Two unequal rooms joined by two doors

The hard box 0 < x < 22, 0 < y < 10 has a thin hard wall at x = 13, open for 0 < y < 1 and 4 < y < 10. Bound the lowest levels of the continuum −∇².

Bounds, including those on the lowest level's shift, are rounded outwards (lower ones down, upper ones up). Gaps, percentages and the shift come from the printed numbers.

Without the wall, the first levels are 73π²/6050 = 0.1191 and 221π²/12100 = 0.1803. With the doors shut, the first is 269π²/16900 = 0.1571. At energy E, the mode sin qy with q = mπ/10 has κ = √(q² − E), and with unit value at the wall and zero at both ends, its slope drops there by D = κ(coth 13κ + coth 9κ).

Weinstein's method lowers the levels by relaxing ψ = 0 on the wall to the single condition ∫gψ dy = 0. Take g = 1 on (1.25, 3.75) and 6 on (3.75, 4), so that G = ∫g sin qy dy = [cos(5q/4) + 5 cos(15q/4) − 6 cos(4q)]/q. At E = 0.144:

m | κ | D | G | G²/D ≤
1 | 0.21285i | −0.6179 | 3.130 | −15.85
2 | 0.5008 | 1.002 | 3.224 | 10.38
3 | 0.8627 | 1.725 | 0.655 | 0.25
4 | 1.198 | 2.396 | −1.475 | 0.91
5 | 1.5243 | 3.049 | −1.123 | 0.42
6 | 1.8464 | 3.693 | 0.517 | 0.08
7 | 2.166 | 4.332 | 0.917 | 0.20
8 | 2.4845 | 4.969 | −0.456 | 0.05
9 | 2.802 | 5.604 | −1.659 | 0.50
10 | 3.1186 | 6.237 | −1.010 | 0.17

The later terms add at most 1.72, for a total of at most −1.17. A negative total means that the constraint removes the one level below E, so λ₁ ≥ 0.144. From above, let ψ solve −∇²ψ = Eψ in each room. Across the doors it is piecewise linear, with 0 at the ends and 0 at 0.5, 2 at 4.5 and 3 at 7. Its transform is F = [−4 sin(4q) + 18/5 sin(9q/2) + 7/5 sin(7q)]/q². At E = 0.147:

m | κ | D | F | F²D ≤
1 | 0.219782i | −0.8466 | 8.9576 | −67.92
2 | 0.4978 | 0.9957 | −6.5103 | 42.21
3 | 0.8610 | 1.722 | −0.477 | 0.40
4 | 1.1967 | 2.393 | 1.5902 | 6.06
5 | 1.5233 | 3.047 | 0.464 | 0.66
6 | 1.8456 | 3.691 | −0.019 | 0.01
7 | 2.1654 | 4.331 | −0.735 | 2.34
8 | 2.484 | 4.968 | −0.3806 | 0.72
9 | 2.8013 | 5.603 | 0.688 | 2.66
10 | 3.118 | 6.236 | 0.3648 | 0.83

The later terms add at most 6.11, for a total of at most −5.92. This has the sign of ∫|∇ψ|² − Eψ², so λ₁ ≤ 0.147. With several functions of each kind the sums become matrices, whose negative eigenvalues count the levels. The first row below starts afresh, with a constant g on each piece of wall and a single hat function in each door, and later rows subdivide these, most finely near the wall's tips.

functions g, ψ | λ₁ | λ₂ | λ₃ | λ₄ | λ₁'s gap/shift | time
1, 2 | 0.1419 to 0.1492 | 0.1921 to 0.2012 | 0.2940 to 0.3040 | 0.4211 to 0.4281 | 62% | 0.1 s
6, 5 | 0.14506 to 0.14603 | 0.1955 to 0.1968 | 0.2979 to 0.2996 | 0.4240 to 0.4270 | 8.2% | 0.1 s
12, 12 | 0.14524 to 0.14542 | 0.1957 to 0.1960 | 0.2982 to 0.2985 | 0.4241 to 0.4246 | 1.5% | 0.2 s
24, 27 | 0.145294 to 0.145315 | 0.1958 to 0.1959 | 0.2982 to 0.2984 | 0.4241 to 0.4243 | 0.18% | 0.3 s

The shift of λ₁ from the shut room is 0.01178 to 0.01181, and the table divides by the first. That is 31% of what removing the wall would give, with 70% of it open.